Confining the equilibrium size of ¹A₁g in two electrons on six charges 1/2 (regular hexagon)

Two electrons move in the continuum around fixed point charges: X(1), X(2), X(3), X(4), X(5) and X(6) go round a regular hexagon of side R. In atomic units Ĥ = h₁ + h₂ + 1/r₁₂ + C/R, with h = −∇²/2 − (1/2)/r_X(1) − (1/2)/r_X(2) − (1/2)/r_X(3) − (1/2)/r_X(4) − (1/2)/r_X(5) − (1/2)/r_X(6). Here C/R is the centres' exact repulsion, so C is 6·(1/4)/1 + 6·(1/4)/1.732 + 3·(1/4)/2 ≈ 2.741. The point group is D6h, with X(1) at (1.00, 0, 0)R and the others placed by symmetry. E(R) is the lowest level in ¹A₁g (totally symmetric). Where is its minimum, with the shape held fixed?

Bounds are rounded outwards (lower ones down, upper ones up), C is rounded down in the bound for small R, and each chord's constant term comes from its rounded slope. Gaps and percentages come from the printed numbers, and the gaps are rounded up.

At each size, h is replaced by certified lower bounds on its levels, and 1/r₁₂ by the smaller (Q r₁₂ Q)⁻¹ on a set Q of orbital pairs. That is Bazley's lower bound on E, and it also gives a ρ below the next level. A normalized ψ of K correlated Gaussians gives the upper bound λ, with residual r = (Ĥ − λ)ψ. For a shift c that makes Ĥ + c positive, (Ĥ − E)(Ĥ − ρ)/(Ĥ + c) ≥ 0. This weighted form of Temple's inequality puts E within the gap μ(ρ + c)/(ρ − λ) of λ, for a certified μ ≥ ⟨r|(Ĥ + c)⁻¹|r⟩, rounded up far enough to cover the rounding of λ. An uncertified scan with a small basis locates the well and guides the choice of sizes. At R = 2.05, where ρ = −0.162 and c = 1.553:

K | λ | weighted gap
8 | −0.51239 | 0.00171·1.391/0.35039 ≤ 0.00679
16 | −0.51298 | 0.000270·1.391/0.35098 ≤ 0.00108
32 | −0.513066 | 3.53×10⁻⁵·1.391/0.351066 ≤ 0.000140
64 | −0.5130774 | 3.45×10⁻⁶·1.391/0.3510774 ≤ 0.0000137
128 | −0.51307853 | 3.55×10⁻⁷·1.391/0.35107853 ≤ 0.00000141

The well's lowest upper bound is U = −0.51307853, at R = 2.05. Other sizes, each with its own c, can do with fewer Gaussians where they lie well above that:

R | Bazley | ρ | K | λ | weighted gap | best lower bound L | seconds
0.6 | 0.5201 | 1.690 | 8 | 0.56434 | 0.00221·4.722/1.12566 ≤ 0.00928 | 0.55506 | 8.1
1.4 | −0.4707 | 0.115 | 8 | −0.45716 | 0.00183·1.988/0.57216 ≤ 0.00636 | −0.46352 | 8.0
1.9 | −0.5182 | −0.132 | 32 | −0.511246 | 3.49×10⁻⁵·1.476/0.379246 ≤ 0.000136 | −0.511382 | 15
2.025 | −0.5190 | −0.156 | 128 | −0.51301941 | 3.21×10⁻⁷·1.401/0.35701941 ≤ 0.00000126 | −0.51302067 | 130
2.047 | −0.5190 | −0.161 | 128 | −0.51307599 | 2.75×10⁻⁷·1.39/0.35207599 ≤ 0.00000109 | −0.51307708 | 120
2.05 | −0.5189 | −0.162 | 128 | −0.51307853 | 3.55×10⁻⁷·1.391/0.35107853 ≤ 0.00000141 | −0.51307994 | 140
2.063 | −0.5189 | −0.166 | 128 | −0.51307589 | 3.27×10⁻⁷·1.376/0.34707589 ≤ 0.00000130 | −0.51307719 | 150
2.087 | −0.5187 | −0.171 | 128 | −0.51301406 | 3.12×10⁻⁷·1.366/0.34201406 ≤ 0.00000125 | −0.51301531 | 140
2.21 | −0.5167 | −0.188 | 32 | −0.511672 | 3.37×10⁻⁵·1.302/0.323672 ≤ 0.000136 | −0.511808 | 17
2.9 | −0.4900 | −0.249 | 8 | −0.48686 | 0.00194·1.076/0.23786 ≤ 0.00878 | −0.4900 | 9.6
6 | −0.3720 | −0.275 | 8 | −0.3705 | 0.00170·1.059/0.0955 ≤ 0.0189 | −0.3720 | 9.7
13 | −0.2993 | −0.301 | 8 | −0.284 | no bound | −0.2993 | 17
27 | −0.2656 | −0.264 | 8 | −0.26531 | 0.000158·1.365/0.00131 ≤ 0.16464 | −0.2656 | 16

Scaling lengths by R turns R²Ĥ into a kinetic energy plus R times a fixed potential, so R²E is concave and lies above its chords. Between sizes a and b, R²(E − U) is therefore at least its own chord less |U|(R − a)(b − R). Give each size with L > U the reach w = R√((L − U)/|U|), rounded down. By Cauchy–Schwarz, E stays above U between two sizes whose reaches add up to more than the step between them:

R | L − U | w | w + next w, against the step
0.6 | 1.06813853 | 0.865 | 1.3 > 0.8
1.4 | 0.04955853 | 0.435 | 0.544 > 0.5
1.9 | 0.00169653 | 0.109 | 0.1305 > 0.125
2.025 | 0.00005786 | 0.0215 | 0.02494 > 0.022
2.047 | 0.00000145 | 0.00344 | —
2.05 | −0.00000141 | no reach | —
2.063 | 0.00000134 | 0.00333 | 0.02643 > 0.024
2.087 | 0.00006322 | 0.0231 | 0.1321 > 0.123
2.21 | 0.00127053 | 0.109 | 0.724 > 0.69
2.9 | 0.02307853 | 0.615 | 3.755 > 3.1
6 | 0.14107853 | 3.14 | 11.53 > 7
13 | 0.21377853 | 8.39 | 27.09 > 14
27 | 0.24747853 | 18.7 | —

For small R, uniting the centres and dropping the electrons' repulsion (1s², charge 3) gives E ≥ −9 + 2.741/R, which is at least 0.13 up to R = 0.3. Its reach there is 0.335, and 1.2 > 0.3 joins it to R = 0.6. For large R, the lowest level of h is above −0.1928 at R = 27 and never falls on stretching (Lieb and Simon), so from there on E ≥ −0.3856 > U. Over all R, then, E is lowest between R = 2.047 and 2.063 (±0.39%). The chords there, rounded down to R²E ≥ 2.16125209 − 2.10608319R and 2.16804642 − 2.10939750R, keep E above −0.5130800 and −0.5130838, so that minimum is in [−0.5130838, −0.51307853]. The minimum is between 0.26307853 and 0.2630838 below separated centres with one 1s electron on a charge 1/2 and one 1s electron on another charge 1/2 (−1/8 − 1/8 = −0.25), a depth known to ±0.0010%. Other ways of breaking up, or of changing shape, may lie lower. Bazley's bounds alone first exceed U at R = 1.4 and 2.9, going outwards.